Raising a lower bound one operator at a time: two C–Cl σ bonds of dichlorocarbene with its Cl1–C and C–Cl3 bonds stretched to 3.30 Å

Dichlorocarbene (CCl₂, SMILES Cl[C]Cl, with its heavy atoms numbered from the left), with its Cl1–C and C–Cl3 bonds stretched from 1.67 to 3.30 Å. We keep 4 electrons in 4 atom-centred combinations of RHF/cc-pVDZ orbitals, and freeze the other 36. They are 1 = p(Cl1→C), 2 = p(C→Cl1), 3 = p(C→Cl3), 4 = p(Cl3→C).

Let a_p and b_p remove an up and a down electron from orbital p, and E_pq = a_p†a_q + b_p†b_q. Then H = Σ h_pq E_pq + ½ Σ (pq|rs) (E_pq E_rs − δ_qr E_ps) is defined by these rounded integrals, with h_pq = h_qp and (pq|rs) = (qp|rs) = (rs|pq). Any others are set to zero. That can drop small repulsion integrals, apart from their mean field, which we add to h. With that and the rounding, this H is only a model of the active space. Energies are in millihartree.
h11 = −1024, h22 = −1263, h33 = −1263, h44 = −1024, h12 = −18, h13 = 5, h14 = −1, h23 = −3, h24 = 5, h34 = −18
(11|11) = 514, (11|22) = 185, (11|33) = 169, (11|44) = 102, (22|22) = 590, (22|33) = 528, (22|44) = 169, (33|33) = 590, (33|44) = 185, (44|44) = 514
(12|12) = 2, (23|23) = 30, (34|34) = 2
(11|12) = −3, (22|12) = −10, (22|34) = −10, (33|12) = −10, (33|34) = −10, (44|34) = −3

E₀ is the lowest energy of this finite-basis H for 4 electrons with total spin 0. ⟨H⟩ is linear in the moments γ_pq = ⟨E_pq⟩ and Γ(pq|rs) = ⟨E_pq E_rs⟩ − δ_qr γ_ps, the spin-free one- and two-electron reduced density matrices (RDMs). As H is real, we can take the state to be real, with γ_pq = γ_qp and Γ(pq|rs) = Γ(rs|pq) = Γ(qp|sr). Minimizing ⟨H⟩ over all values of the moments that meet a chosen set of necessary conditions is a semidefinite program, and gives a lower bound (the variational 2-RDM method, or bootstrap).

Our operators are the excitations E_pq, the triplet excitations M_pq = √6 b_p†a_q, the singlet pairs S_pq = b_q a_p + b_p a_q, the triplet pairs T_pq = √6 a_q a_p, the hole pairs S† and T†, and c_p = √2 a_p and c†. The square roots only clear fractions. Averaging a state over all directions of its spin leaves γ and Γ unchanged, so we always do so, for trial states too. Then γ and Γ determine the averages of our operators' products. Normal ordering gives
⟨E_pq†E_rs⟩ = δ_pr γ_qs + Γ(qp|rs)
⟨M_pq†M_rs⟩ = 3δ_pr γ_qs − Γ(qp|rs) − 2Γ(qs|rp)
⟨S_pq†S_rs⟩ = Γ(pr|qs) + Γ(ps|qr)
⟨T_pq†T_rs⟩ = Γ(pr|qs) − Γ(ps|qr)
For holes, add 2δ_pq w_rs + 2δ_rs w_pq − δ_ps w_rq − δ_rq w_ps to each Γ(pq|rs), where w = δ − γ.

The N-representability conditions that we impose are:
- Sum rules, two for the number of electrons and one for the total spin: Σ γ_pp = 4, Σ_r Γ(pq|rr) = 3γ_pq and Σ_r Γ(pr|rq) = 0.
- Box bounds: 0 ≤ γ_pp ≤ 2, 0 ≤ Γ(pp|qq) ≤ 4, and any other γ is within ±1 and Γ within ±2.
- ⟨A†A⟩ ≥ 0 for each single operator A above.
- The square O†O has ⟨O†O⟩ ≥ 0 for every real combination O of the operators in a chosen basis, so that their moment matrix ⟨A†B⟩ is positive semidefinite. It has a block for each type of operator, and the constant 1 counts as type E. Complete blocks give the P (S, T), Q (S†, T†) and G (E, M) conditions.

This H is small enough to diagonalize, so we do that first. To make a trial state, we take the main kets of the exact lowest state, and optimize and round their amplitudes. This trial state, which we don't normalize, gives an upper bound. In its kets, pq creates the singlet pair a_p†b_q† + a_q†b_p†, and pp creates a_p†b_p†.
ψ = 20|12 34⟩ + 8|14 23⟩ + 5|11 34⟩ + 5|12 44⟩ + 2|12 33⟩ + 2|22 34⟩ + |11 33⟩ + |22 44⟩
Its energy is U ≈ −3287.451, and its correlation energy, counted from the determinant of its most occupied natural orbitals, is 242. The orbitals hold 1.03, 0.97, 0.97 and 1.03 electrons. By the gap we mean U minus the lower bound, and by a gain or loss a rise or fall of the lower bound. We also solve with complete blocks beforehand, and use that bound and E₀ to judge our progress and decide when to stop.

We start with the operators that come nearest to annihilating ψ, those whose ⟨A†A⟩ in ψ is under 0.7 times its average over all states with this number and spin:
Block E: E11, E14, E22, E23, E32, E33, E41, E44
Block M: M12, M13, M21, M24, M31, M34, M42, M43
Block S: all but S12, S13, S24 and S34
Block S†: all but S12†, S13†, S24† and S34†
Block T: T12, T34
Block T†: T12†, T34†
The bound is then −3530.0.

At each step we look for single operators or small groups that would rule out the current minimizer, and shortlist them, mainly by cheap estimates that use ψ. We try each candidate by solving again, and keep the one that raises the bound most per operator. Those that we show or work through are picked afterwards: the winner, and a sample that favours large gains and violations. Choices are made before rounding, and ties or very near ties are broken arbitrarily. Gains, losses and computed bounds follow from the rounded gaps, so a very small gain or loss shows as zero. Moments, matrix entries, weights and other diagnostics are each rounded from unrounded values, so they can disagree in the last digits, or show as zero when small. Numbers are computed in floating point unless they are called proved. Proved bounds are rounded outwards, and the windows between them come from the printed numbers, as do percentages. By the minimizer we mean the optimal moments, taken near their analytic centre if they aren't unique.

The dual solution is a certificate: it writes ⟨H⟩ as the bound plus nonnegative terms, such as weighted squares. A term's slack is its value in ψ, so the slacks add up to the gap and show where the bound, or ψ, falls short. In a tight certificate, an operator's square can therefore have a large weight only if the operator nearly annihilates ψ. A certificate's split into squares isn't unique, so squares that we quote in different places can come from different splits.

Step 1. The gap is 242.5. We try 33 candidates.
Terms with most slack, taking at most one from each block: 54(1 − γ12) has 35; 54(1 − γ34) has 35.
The off-diagonal moments that lower the minimizer's energy most, relative to ψ, are Γ(12|22) = 2 (0.10 in ψ; coefficient −20 in ⟨H⟩, counting every term with this moment), Γ(33|34) = 2 (0.10 in ψ; coefficient −20 in ⟨H⟩), Γ(12|33) = 2 (0.34 in ψ; coefficient −20 in ⟨H⟩) and Γ(22|34) = 2 (0.34 in ψ; coefficient −20 in ⟨H⟩).
As a check, we then solve for each operator not yet in block E, with these gains: the constant → 0.0; E12 → 46.0; E13 → 5.6; E21 → 60.0; E24 → 5.6; E31 → 5.6; E34 → 60.0; E42 → 5.6; E43 → 46.0.
And for each not yet in block M: M11 → 27.2; M14 → 24.0; M22 → 41.3; M23 → 8.1; M32 → 8.1; M33 → 41.3; M41 → 24.0; M44 → 27.2.
And for each not yet in block S: S12 → 44.7; S13 → 8.8; S24 → 8.8; S34 → 44.7.
And for each not yet in block S†: S12† → 18.4; S13† → 11.8; S24† → 11.8; S34† → 18.4.
The same check in blocks T and T† gives only gains that round to zero.
The best of these is also the best of our candidates. We keep E21, which moves an electron from p(Cl1→C) to p(C→Cl1). The new certificate has E21 in the square of E44 − 0.83 E22 − 0.83 E33 + 0.22 E21 + …, with weight 25, and its cross terms with E21 supply −9.1 of the coefficient −20 of Γ(12|22) in ⟨H⟩.

Step 2. The gap is 182.5. We try 32 candidates, and show 9.
Slack in each block or other part of the certificate, leaving out any that rounds to zero: box bounds 159, single operators 6, E 13, M 1, S 1, S† 3.
(a) The minimizer has Γ(11|34) = −2 (0.35 in ψ; coefficient 0 in ⟨H⟩), γ34 = 1 (0.35 in ψ; coefficient −36 in ⟨H⟩), γ33 = 1, γ44 = 1, Γ(11|33) = 1, Γ(11|44) = 1, Γ(13|31) = 1, Γ(13|41) = −1.5 and Γ(14|41) = −1. For O = M13 − 0.9 M14,
⟨O†O⟩ = [3γ33 − 2Γ(11|33) − Γ(13|31)] + 0.81[3γ44 − 2Γ(11|44) − Γ(14|41)] − 1.8[3γ34 − 2Γ(11|34) − Γ(13|41)] = 0.00 + 1.62 − 15.30 = −13.68, against 1.4 in ψ.
Adding M14 would constrain γ34, Γ(11|34) and γ24, whose box-bound terms have slack 35 + 14 + 10 = 59. It gains 15.4.
(b) The minimizer has Γ(33|34) = 2 (0.10 in ψ; coefficient −20 in ⟨H⟩), Γ(33|33) = 0 and Γ(34|43) = 0. For O = E33 − E34,
⟨O†O⟩ = [γ33 + Γ(33|33)] + [γ44 + Γ(34|43)] − 2[γ34 + Γ(33|34)] = 1.00 + 1.00 − 6.00 = −4.00, against 1.8 in ψ.
Adding E34 would constrain γ34, Γ(33|34), Γ(22|34), Γ(11|34) and γ24, whose box-bound terms have slack 35 + 27 + 23 + 14 + 10 = 109. It gains 60.0.
Gains from other candidates: E12 → 51.2; E31 → 7.3; M11 → 38.2; S34 → 44.7; S13† → 11.8; S34† → 18.5; T14† → 0.0.
We keep E34, which moves an electron from p(Cl3→C) to p(C→Cl3).

Step 3. The gap is 122.5. We try 29 candidates, and show 9.
Terms with most slack: 57(1 − γ12) has 37; 57(1 − γ34) has 37; 10(1 + γ13) has 10.
(a) The minimizer has γ12 = 1 (0.35 in ψ; coefficient −36 in ⟨H⟩), γ11 = 1, γ22 = 1, Γ(11|22) = 1, Γ(12|21) = 0, Γ(12|22) = 0 and Γ(22|22) = 0. For O = S22† + 0.8 S12†,
⟨O†O⟩ = [4 − 4γ22 + 2Γ(22|22)] + 0.64[2 − γ11 − γ22 + Γ(11|22) + Γ(12|21)] + 1.6[2Γ(12|22) − 2γ12] = 0.00 + 0.64 − 3.20 = −2.56, against 0.41 in ψ.
Adding S12† would constrain γ12, γ13 and γ24, whose box-bound terms have slack 37 + 10 + 10 = 57. It gains 18.1.
(b) The minimizer has Γ(11|12) = 1 (0.24 in ψ; coefficient −6 in ⟨H⟩) and Γ(11|11) = 0. For O = S11 − 0.8 S12,
⟨O†O⟩ = 2Γ(11|11) + 0.64[Γ(11|22) + Γ(12|21)] − 3.2Γ(11|12) = 0.00 + 0.64 − 3.20 = −2.56, against 0.41 in ψ.
Adding S12 gains 35.9.
Gains from other candidates: E12 → 51.5; E43 → 51.5; M11 → 32.6; M22 → 29.1; M33 → 29.1; M41 → 0.0; c1, c2 and c3 → 9.1.
We keep E12, which moves an electron from p(C→Cl1) to p(Cl1→C).

Step 4. The gap is 71.0. We try 35 candidates.
Off the diagonal, the energy is lowered most by γ34 = 1 (0.35 in ψ; coefficient −36 in ⟨H⟩), Γ(22|34) = 1.10 (0.34 in ψ; coefficient −20 in ⟨H⟩) and γ13 = −1 (0.00 in ψ; coefficient 10 in ⟨H⟩).
As a check, we then solve for each operator not yet in block E, with these gains: the constant → 0.0; E13 → 4.7; E24 → 2.9; E31 → 4.0; E42 → 3.2; E43 → 39.0.
And for each not yet in block M: M11 → 2.7; M14 → 0.8; M22 → 2.1; M23 → 0.2; M32 → 0.3; M33 → 28.0; M41 → 0.3; M44 → 31.0.
And for each not yet in block S: S12 → 0.3; S13 → 1.5; S24 → 4.5; S34 → 30.0.
And for each not yet in block S†: S12† → 2.8; S13† → 6.3; S24† → 1.6; S34† → 10.1.
And for each not yet in block T: T13 → 0.0; T14 → 0.7; T23 → 1.6; T24 → 0.0.
And for each not yet in block T†: T13† → 0.0; T14† → 1.6; T23† → 0.7; T24† → 0.0.
The best of these is also the best of our candidates. We keep E43, which moves an electron from p(C→Cl3) to p(Cl3→C).

If a square averages to −v at the minimizer, forcing it up to zero should raise the bound by about kv²/2, where k is its stiffness. A new operator often gains more than that, since it allows other squares too. One extra solve gives the stiffness of every square: 1/k = gᵀ(∇²Φ)⁻¹g, where g is the gradient of that average with respect to the independent moments, and Φ = −μ Σ log det is the interior-point solver's barrier, summed over the blocks and scalar inequalities, at the central path's point with μ = gap/200. These estimates can be a poor guide, so we leave them out at steps where box bounds account for much of the gap.

Step 5. The gap is 32.0. We try 34 candidates, and show 9.
Terms with most slack: the square of E22 + E33 − 0.8 E11 − 0.8 E44 + … with weight 59 has 9; the square of M12 − M43 − 0.4 M13 + 0.4 M42 + … with weight 3.8 has 5; 2.1(1 + γ13) has 2.1.
(a) The minimizer has γ13 = −1 (0.00 in ψ; coefficient 10 in ⟨H⟩), γ11 = 1.08, γ33 = 0.92, Γ(11|11) = 0.17, Γ(11|13) = −0.43, Γ(11|33) = 1.02 and Γ(13|31) = −0.31. For O = S11† − 0.7 S13†,
⟨O†O⟩ = [4 − 4γ11 + 2Γ(11|11)] + 0.49[2 − γ11 − γ33 + Γ(11|33) + Γ(13|31)] − 1.4[2Γ(11|13) − 2γ13] = 0.02 + 0.35 − 1.60 = −1.23, against 0.62 in ψ.
Adding S13† would give the enlarged matrix the lowest eigenvalue −1.3, whose eigenvector's square has stiffness 0.91, which suggests a gain of 0.8. It gains 5.6.
(b) The minimizer has Γ(13|44) = −1.07 (0.00 in ψ; coefficient 0 in ⟨H⟩) and γ24 = −1 (0.00 in ψ; coefficient 10 in ⟨H⟩). For A = E44, B = E42, C = E13 and D = E31,
⟨A†A⟩ = γ44 + Γ(44|44) = 1.25
⟨A†B⟩ = γ24 + Γ(24|44) = −1.43, ⟨B†B⟩ = γ22 + Γ(24|42) = 0.61
⟨A†C⟩ = Γ(13|44) = −1.07, ⟨B†C⟩ = Γ(13|24) = −0.20, ⟨C†C⟩ = γ33 + Γ(13|31) = 0.61
⟨A†D⟩ = Γ(13|44) = −1.07, ⟨B†D⟩ = Γ(13|42) = 0.22, ⟨C†D⟩ = Γ(13|13) = 0.00, ⟨D†D⟩ = γ11 + Γ(13|31) = 0.77
So O = A + 0.8B + 0.7C + 0.5D has ⟨O†O⟩ = −2.8, against 2.7 in ψ.
Adding E13, E31 and E42 would give eigenvalue −2.0 and stiffness 1.9, so we expect 3.8. They gain 11.4, and separately they gain 3.7, 3.0 and 3.7.
Gains from other candidates: E13 → 3.7; E24 → 3.0; M22 → 4.3; M41 → 0.0; S24† → 5.6; T23 → 1.4; T14† → 1.4.
We keep S13†, which puts a singlet pair into p(Cl1→C) and p(C→Cl3).

Step 6. The gap is 26.41. We try 32 candidates, and show 11.
(a) The minimizer has γ12 = 0.49 (0.35 in ψ; coefficient −36 in ⟨H⟩), Γ(12|21) = 0.92 (0.67 in ψ; coefficient 2 in ⟨H⟩), Γ(12|12) = −0.01 (0.03 in ψ; coefficient 2 in ⟨H⟩), γ11 = 1.06, γ22 = 0.93, Γ(11|11) = 0.14, Γ(11|12) = 0.272 and Γ(11|22) = 0.92. For O = M12 − 0.5 M21 − 0.4 M11,
⟨O†O⟩ = [3γ22 − 2Γ(11|22) − Γ(12|21)] + 0.25[3γ11 − 2Γ(11|22) − Γ(12|21)] + 0.16[3γ11 − 3Γ(11|11)] + 3Γ(12|12) − 0.8[3γ12 − 3Γ(11|12)] − 1.2Γ(11|12) = 0.03 + 0.11 + 0.44 − 0.03 − 0.52 − 0.33 = −0.30, against 0.47 in ψ.
Adding M11 would give eigenvalue −0.39 and stiffness 12, so we expect 0.91. It gains 2.21.
(b) The minimizer has γ34 = 0.56 (0.35 in ψ; coefficient −36 in ⟨H⟩) and γ13 = −0.41 (0.00 in ψ; coefficient 10 in ⟨H⟩). For A = S33†, B = S44†, C = S34† and D = S13†,
⟨A†A⟩ = 4 − 4γ33 + 2Γ(33|33) = 0.43
⟨A†B⟩ = 2Γ(34|34) = −0.01, ⟨B†B⟩ = 4 − 4γ44 + 2Γ(44|44) = 0.00
⟨A†C⟩ = −2γ34 + 2Γ(33|34) = −0.72, ⟨B†C⟩ = −2γ34 + 2Γ(34|44) = −0.46, ⟨C†C⟩ = 2 − γ33 − γ44 + Γ(33|44) + Γ(34|43) = 1.79
⟨A†D⟩ = −2γ13 + 2Γ(13|33) = 0.52, ⟨B†D⟩ = 2Γ(14|34) = −0.01, ⟨C†D⟩ = −γ14 + Γ(13|34) + Γ(14|33) = 0.08, ⟨D†D⟩ = 2 − γ11 − γ33 + Γ(11|33) + Γ(13|31) = 0.80
So O = A + B + 0.6C − 0.5D has ⟨O†O⟩ = −0.72, against 0.36 in ψ.
Adding S34† would give eigenvalue −0.38 and stiffness 1.1, so we expect 0.08. It gains 5.49.
Gains from other candidates: E13 → 3.72; E42 → 1.89; M22, M23 and M41 → 5.86; M23 → 0.18; M33 → 1.93; M41 → 0.12; S13 → 1.68; S24 → 1.00; S34 → 0.35.
We keep S34†, which puts a singlet pair into p(C→Cl3) and p(Cl3→C). To see why S44† and S34† go together, note that S44†|12 33⟩ = −S34†|12 34⟩. These kets have amplitudes 2 and 20 in ψ, so they cancel in S44† + 0.1 S34†. Its square averages to 0.0018 in ψ, against 0.027 for S44† alone. The new certificate has S34† in the square of S44† + 0.21 S33† + 0.19 S34† − 0.08 S13†, with weight 50.

Step 7. The gap is 20.92. We try 29 candidates, and show 10.
Slack by part: E 11.8, M 3.9, S 0.7, S† 4.5.
Terms with most slack: the square of E11 − 0.79 E33 − 0.77 E22 + 0.28 E21 + … with weight 69 has 8; the square of M43 + 0.24 M34 + 0.12 M21 + 0.08 M12 + … with weight 12 has 3.8; the square of S11† + 0.25 S14† + 0.22 S33† − 0.16 S13† + … with weight 36 has 3.1.
Off the diagonal, the energy is lowered most by γ24 = −0.73 (0.00 in ψ; coefficient 10 in ⟨H⟩), γ12 = 0.51 (0.35 in ψ; coefficient −36 in ⟨H⟩), Γ(12|33) = 0.59 (0.34 in ψ; coefficient −20 in ⟨H⟩) and γ13 = −0.47 (0.00 in ψ; coefficient 10 in ⟨H⟩).
add | lowest eigenvector of the enlarged matrix | eigenvalue −v | eigenvector's square in ψ | k | kv²/2 | gain
E13 | 0.6 E13 − 0.4 E22 + 0.4 E44 + 0.4 E11 + … | −0.80 | 0.45 | 3.6 | 1.2 | 2.27
E24 | 0.6 E24 + 0.5 E22 + 0.4 E33 − 0.3 E44 + … | −0.65 | 0.79 | 0.13 | 0.03 | 1.29
E31 | 0.6 E31 − 0.5 E22 + 0.5 E44 + 0.4 E33 + … | −0.70 | 0.49 | 2.7 | 0.66 | 1.40
M11 | 0.7 M12 − 0.4 M21 − 0.4 M11 − 0.3 M43 + … | −0.37 | 0.44 | 11 | 0.75 | 1.97
M22 | 0.5 M22 − 0.4 M42 − 0.4 M21 + 0.4 M12 + … | −0.79 | 0.78 | 0.33 | 0.10 | 2.65
M23 | 0.6 M23 + 0.5 M21 − 0.4 M43 + 0.3 M13 + … | −2.0 | 0.79 | 0.74 | 1.5 | 3.29
M33 | 0.7 M43 + 0.4 M33 + 0.3 M12 − 0.3 M34 + … | −0.23 | 0.46 | 10 | 0.26 | 0.82
S13 | 0.6 S13 + 0.5 S11 + 0.4 S33 − 0.4 S23 + … | −0.72 | 0.40 | 4.0 | 1.0 | 1.51
S12† | 0.6 S23† − 0.5 S12† − 0.4 S11† − 0.3 S22† + … | −0.58 | 0.20 | 4.6 | 0.77 | 4.18
S24† | 0.6 S24† − 0.5 S44† − 0.5 S22† + 0.3 S14† + … | −1.0 | 0.43 | 1.4 | 0.70 | 2.86
We keep S12†, which puts a singlet pair into p(Cl1→C) and p(C→Cl1). Note that S11†|22 34⟩ = −S12†|12 34⟩. These kets have amplitudes 2 and 20 in ψ, so they cancel in S11† + 0.1 S12†. Its square averages to 0.0018 in ψ, against 0.027 for S11† alone. The new certificate has S12† in the square of S11† + 0.19 S12† − 0.18 S23† + 0.12 S22† + …, with weight 40, and its cross terms with S12† supply −34 of the coefficient −36 of γ12 in ⟨H⟩.

Step 8. The gap is 16.74. We try 30 candidates, and show 11.
(a) The minimizer has Γ(11|24) = −1.10 (0.00 in ψ; coefficient 0 in ⟨H⟩), γ11 = 1.07, Γ(11|22) = 0.92, Γ(11|44) = 1.12, Γ(12|21) = 0.89, Γ(12|41) = 0.46 and Γ(14|41) = −0.86. For O = M21 − 0.7 M41,
⟨O†O⟩ = [3γ11 − 2Γ(11|22) − Γ(12|21)] + 0.49[3γ11 − 2Γ(11|44) − Γ(14|41)] + 1.4[2Γ(11|24) + Γ(12|41)] = 0.48 + 0.90 − 2.44 = −1.06, against 1.5 in ψ.
Adding M41 would give eigenvalue −1.1 and stiffness 2.8, so we expect 1.7. It gains 1.86.
(b) The minimizer has γ24 = −0.91 (0.00 in ψ; coefficient 10 in ⟨H⟩). For A = S24†, B = S44† and C = S22†,
⟨A†A⟩ = 2 − γ22 − γ44 + Γ(22|44) + Γ(24|42) = 0.83
⟨A†B⟩ = −2γ24 + 2Γ(24|44) = 0.98, ⟨B†B⟩ = 4 − 4γ44 + 2Γ(44|44) = 0.02
⟨A†C⟩ = −2γ24 + 2Γ(22|24) = 0.98, ⟨B†C⟩ = 2Γ(24|24) = −0.03, ⟨C†C⟩ = 4 − 4γ22 + 2Γ(22|22) = 0.34
So O = A − B − 0.8C has ⟨O†O⟩ = −2.5, against 1.3 in ψ.
Adding S24† would give eigenvalue −1.2 and stiffness 2.9, so we expect 2.1. It gains 6.84.
(c) The minimizer has γ24 = −0.91 (0.00 in ψ; coefficient 10 in ⟨H⟩). For A = T34† and B = T23†,
⟨A†A⟩ = 6 − 3γ33 − 3γ44 + Γ(33|44) − Γ(34|43) = 0.03
⟨A†B⟩ = 3γ24 + Γ(23|34) − Γ(24|33) = −1.56, ⟨B†B⟩ = 6 − 3γ22 − 3γ33 + Γ(22|33) − Γ(23|32) = 1.98
So O = A + 0.6B has ⟨O†O⟩ = −1.1, against 1.0 in ψ.
Adding T23† would give eigenvalue −0.86 and stiffness 6.3, so we expect 2.3. It gains 1.79.
Gains from other candidates: E24 → 1.70; M11 → 0.58; M23 → 2.43; M32 → 0.78; M33 → 0.25; S12 → 0.28; S34 → 0.52; T14 → 1.79.
We keep S24†, which puts a singlet pair into p(C→Cl1) and p(Cl3→C). Note that S23†|12 44⟩ = −S24†|12 34⟩. These kets have amplitudes 5 and 20 in ψ, so they cancel in S23† + 0.25 S24†. Its square averages to 0.061 in ψ, against 0.10 for S23† alone. The new certificate has S24† in the square of S14† + S23† − 0.68 S22† + 0.46 S24† + …, with weight 5.9, and its cross terms with S24† supply −5.5 of the coefficient −36 of γ12 in ⟨H⟩.

Step 9. The gap is 9.90. We try 29 candidates, and show 8.
Terms with most slack: the square of E22 + E33 − 0.86 E11 − 0.86 E44 + … with weight 48 has 4.3; the square of M12 + M43 + 0.48 M21 + 0.48 M34 + … with weight 2.2 has 1.2; the square of S11† − S44† − 0.79 S22† + 0.79 S33† + … with weight 3.9 has 0.9.
(a) The minimizer has Γ(13|42) = 0.14 (−0.03 in ψ; coefficient 0 in ⟨H⟩) and Γ(34|43) = 0.89 (0.67 in ψ; coefficient 2 in ⟨H⟩). For A = M43, B = M21 and C = M11,
⟨A†A⟩ = 3γ33 − 2Γ(33|44) − Γ(34|43) = 0.07
⟨A†B⟩ = −Γ(12|43) − 2Γ(13|42) = −0.17, ⟨B†B⟩ = 3γ11 − 2Γ(11|22) − Γ(12|21) = 0.50
⟨A†C⟩ = −Γ(11|34) − 2Γ(13|41) = −0.33, ⟨B†C⟩ = −3Γ(11|12) = −0.99, ⟨C†C⟩ = 3γ11 − 3Γ(11|11) = 2.76
So O = A + 0.8B + 0.4C has ⟨O†O⟩ = −0.34, against 0.57 in ψ.
Adding M11 would give eigenvalue −0.23 and stiffness 22, so we expect 0.58. It gains 0.80.
(b) The minimizer has Γ(13|42) = 0.14 (−0.03 in ψ; coefficient 0 in ⟨H⟩) and Γ(12|21) = 0.89 (0.67 in ψ; coefficient 2 in ⟨H⟩). For A = M12, B = M34 and C = M44,
⟨A†A⟩ = 3γ22 − 2Γ(11|22) − Γ(12|21) = 0.07
⟨A†B⟩ = −Γ(12|43) − 2Γ(13|42) = −0.17, ⟨B†B⟩ = 3γ44 − 2Γ(33|44) − Γ(34|43) = 0.50
⟨A†C⟩ = −Γ(12|44) − 2Γ(14|42) = −0.33, ⟨B†C⟩ = −3Γ(34|44) = −0.99, ⟨C†C⟩ = 3γ44 − 3Γ(44|44) = 2.76
So O = A + 0.8B + 0.4C has ⟨O†O⟩ = −0.34, against 0.57 in ψ.
Adding M44 would give eigenvalue −0.23 and stiffness 22, so we expect 0.58. It gains 0.80.
Gains from other candidates: E42 → 0.42; M14 → 0.01; M22 → 0.61; S13 → 0.16; S13 and S24 → 0.42; T23† → 0.00.
We keep M11, which flips the spin in p(Cl1→C). Note that M21|11 34⟩ = −M11|12 34⟩. These kets have amplitudes 5 and 20 in ψ, so they cancel in M21 + 0.25 M11. Its square averages to 0.33 in ψ, against 0.52 for M21 alone. The new certificate has M11 in the square of M43 + 0.63 M21 + 0.28 M34 + 0.24 M11 + 0.24 M12 + …, with weight 3.9, and its cross terms with M11 supply −4.8 of the coefficient −6 of Γ(11|12) in ⟨H⟩.

Step 10. The gap is 9.10. We try 24 candidates, and show 8.
(a) The minimizer has Γ(34|43) = 0.89 (0.67 in ψ; coefficient 2 in ⟨H⟩) and γ24 = −0.12 (0.00 in ψ; coefficient 10 in ⟨H⟩). For A = T34† and B = T23†,
⟨A†A⟩ = 6 − 3γ33 − 3γ44 + Γ(33|44) − Γ(34|43) = 0
⟨A†B⟩ = 3γ24 + Γ(23|34) − Γ(24|33) = −0.34, ⟨B†B⟩ = 6 − 3γ22 − 3γ33 + Γ(22|33) − Γ(23|32) = 2.01
So O = A + 0.2B has ⟨O†O⟩ = −0.056, against 0.37 in ψ.
Adding T23† would give eigenvalue −0.087 and stiffness 9.4, so we expect 0.04. It gains 0.09.
(b) The minimizer has Γ(22|33) = 0.810 (0.94 in ψ), Γ(22|34) = 0.52 (0.34 in ψ; coefficient −20 in ⟨H⟩), Γ(22|44) = 1.03, Γ(23|32) = −0.804, Γ(23|42) = −0.27 and Γ(24|42) = −0.13. For O = S23 − 0.3 S24,
⟨O†O⟩ = [Γ(22|33) + Γ(23|32)] + 0.09[Γ(22|44) + Γ(24|42)] − 0.6[Γ(22|34) + Γ(23|42)] = 0.006 + 0.081 − 0.150 = −0.063, against 0.076 in ψ.
Adding S24 would give eigenvalue −0.085 and stiffness 42, so we expect 0.15. It gains 0.31.
(c) The minimizer has Γ(24|42) = −0.13 (0.22 in ψ; coefficient 0 in ⟨H⟩) and Γ(11|24) = −0.20 (0.00 in ψ; coefficient 0 in ⟨H⟩). For A = E41, B = E42, C = E11 and D = E33,
⟨A†A⟩ = γ11 + Γ(14|41) = 0.158
⟨A†B⟩ = γ12 + Γ(14|42) = 0.374, ⟨B†B⟩ = γ22 + Γ(24|42) = 0.80
⟨A†C⟩ = Γ(11|14) = −0.012, ⟨B†C⟩ = Γ(11|24) = −0.20, ⟨C†C⟩ = γ11 + Γ(11|11) = 1.21
⟨A†D⟩ = Γ(14|33) = −0.004, ⟨B†D⟩ = Γ(24|33) = 0.00, ⟨C†D⟩ = Γ(11|33) = 1.05, ⟨D†D⟩ = γ33 + Γ(33|33) = 0.99
So O = A − 0.6B − 0.5C + 0.5D has ⟨O†O⟩ = −0.090, against 0.25 in ψ.
Adding E42 would give eigenvalue −0.10 and stiffness 37, so we expect 0.19. It gains 0.36.
Gains from other candidates: E31 → 0.14; M22 → 0.17; M41 → 0.05; M44 → 0.19; S12 → 0.04.
We keep E42, which moves an electron from p(C→Cl1) to p(Cl3→C). Note that E41|11 34⟩ = E42|12 34⟩. These kets have amplitudes 5 and 20 in ψ, so they cancel in E41 − 0.25 E42. Its square averages to 0.031 in ψ, against 0.069 for E41 alone. The new certificate has E42 in the square of E41 + 0.96 E33 − 0.95 E44 − 0.34 E42 + …, with weight 3.4, and its cross terms with E42 supply 2.2 of the coefficient 10 of γ24 in ⟨H⟩.

Step 11. The gap is 8.74. We try 23 candidates, and show 10.
(a) The minimizer has Γ(12|33) = 0.57 (0.34 in ψ; coefficient −20 in ⟨H⟩), Γ(22|33) = 0.81 (0.94 in ψ), Γ(11|33) = 1.04, Γ(13|31) = −0.14, Γ(13|32) = −0.27 and Γ(23|32) = −0.81. For O = S23 − 0.3 S13,
⟨O†O⟩ = [Γ(22|33) + Γ(23|32)] + 0.09[Γ(11|33) + Γ(13|31)] − 0.6[Γ(12|33) + Γ(13|32)] = 0.000 + 0.081 − 0.180 = −0.099, against 0.076 in ψ.
Adding S13 would give eigenvalue −0.11 and stiffness 42, so we expect 0.25. It gains 0.39.
(b) The minimizer has γ13 = −0.13 (0.00 in ψ; coefficient 10 in ⟨H⟩) and Γ(11|13) = −0.12 (0.00 in ψ; coefficient 0 in ⟨H⟩). For A = E14, B = E11, C = E33 and D = E13,
⟨A†A⟩ = γ44 + Γ(14|41) = 0.162
⟨A†B⟩ = γ14 + Γ(11|14) = −0.017, ⟨B†B⟩ = γ11 + Γ(11|11) = 1.202
⟨A†C⟩ = Γ(14|33) = −0.006, ⟨B†C⟩ = Γ(11|33) = 1.045, ⟨C†C⟩ = γ33 + Γ(33|33) = 0.992
⟨A†D⟩ = γ34 + Γ(13|41) = 0.312, ⟨B†D⟩ = γ13 + Γ(11|13) = −0.248, ⟨C†D⟩ = Γ(13|33) = −0.015, ⟨D†D⟩ = γ33 + Γ(13|31) = 0.80
So O = A − 0.9B + 0.9C − 0.6D has ⟨O†O⟩ = −0.072, against 0.30 in ψ.
Adding E13 would give eigenvalue −0.078 and stiffness 91, so we expect 0.28. It gains 0.72.
Gains from other candidates: E31 → 0.13; M22 → 0.26; M32 → 0.04; M33 → 0.02; S12, S13 and S24 → 0.63; S34 → 0.02; T14 → 0.02; T23† → 0.02.
We keep E13, which moves an electron from p(C→Cl3) to p(Cl1→C).

With 11 operators added, the bound is −3295.47 and the gap is 8.02. We stop here, because little is left to gain in this way.

To judge what completing one block would gain, we can add up kv²/2 over the negative eigenvectors that it would have at the last minimizer:
block | lowest eigenvalue | Σ kv²/2 | gain
E | −0.029 | 0.06 | 0.23
M | −0.34 | 0.19 | 0.24
S | −0.17 | 0.67 | 0.70
T | −0.0062 | <0.01 | 0.01
T† | −0.0062 | <0.01 | 0.01
Completing every block, which gives all of P, Q and G, would leave a gap of 7.18. Adding the T1 and T2 conditions as well, ⟨O†O + OO†⟩ ≥ 0 for every cubic O, would leave 1.676.

The sum-of-squares certificate for the conditions that we chose, rounded to rational numbers and verified in exact arithmetic, proves E₀ ≥ −3295.48. These are some of its main squares:
weight | operator | slack
83 | E44 − 0.58 E22 − 0.47 E33 − 0.21 E43 + … | 2.0
78 | E11 − 0.64 E33 − 0.5 E22 − 0.2 E12 + … | 2.4
72 | S11† + 0.13 S12† + 0.06 S22† − 0.04 S14† + … | 0.1
65 | S44† + 0.13 S34† + 0.07 S33† − 0.05 S14† + … | 0.1
15 | S14† + 0.42 S23† + 0.24 S13† + 0.19 S24† + … | 0.4
4.3 | M43 + 0.63 M21 + 0.33 M34 + 0.26 M11 + … | 1.6

With the trial state, we have proved −3295.48 ≤ E₀ ≤ −3287.45, a window of 8.03, or 3.3% of ψ's correlation energy. Our earlier diagonalization gave E₀ ≈ −3288.19, so the lower bound is off by 7.29 and the upper by 0.74.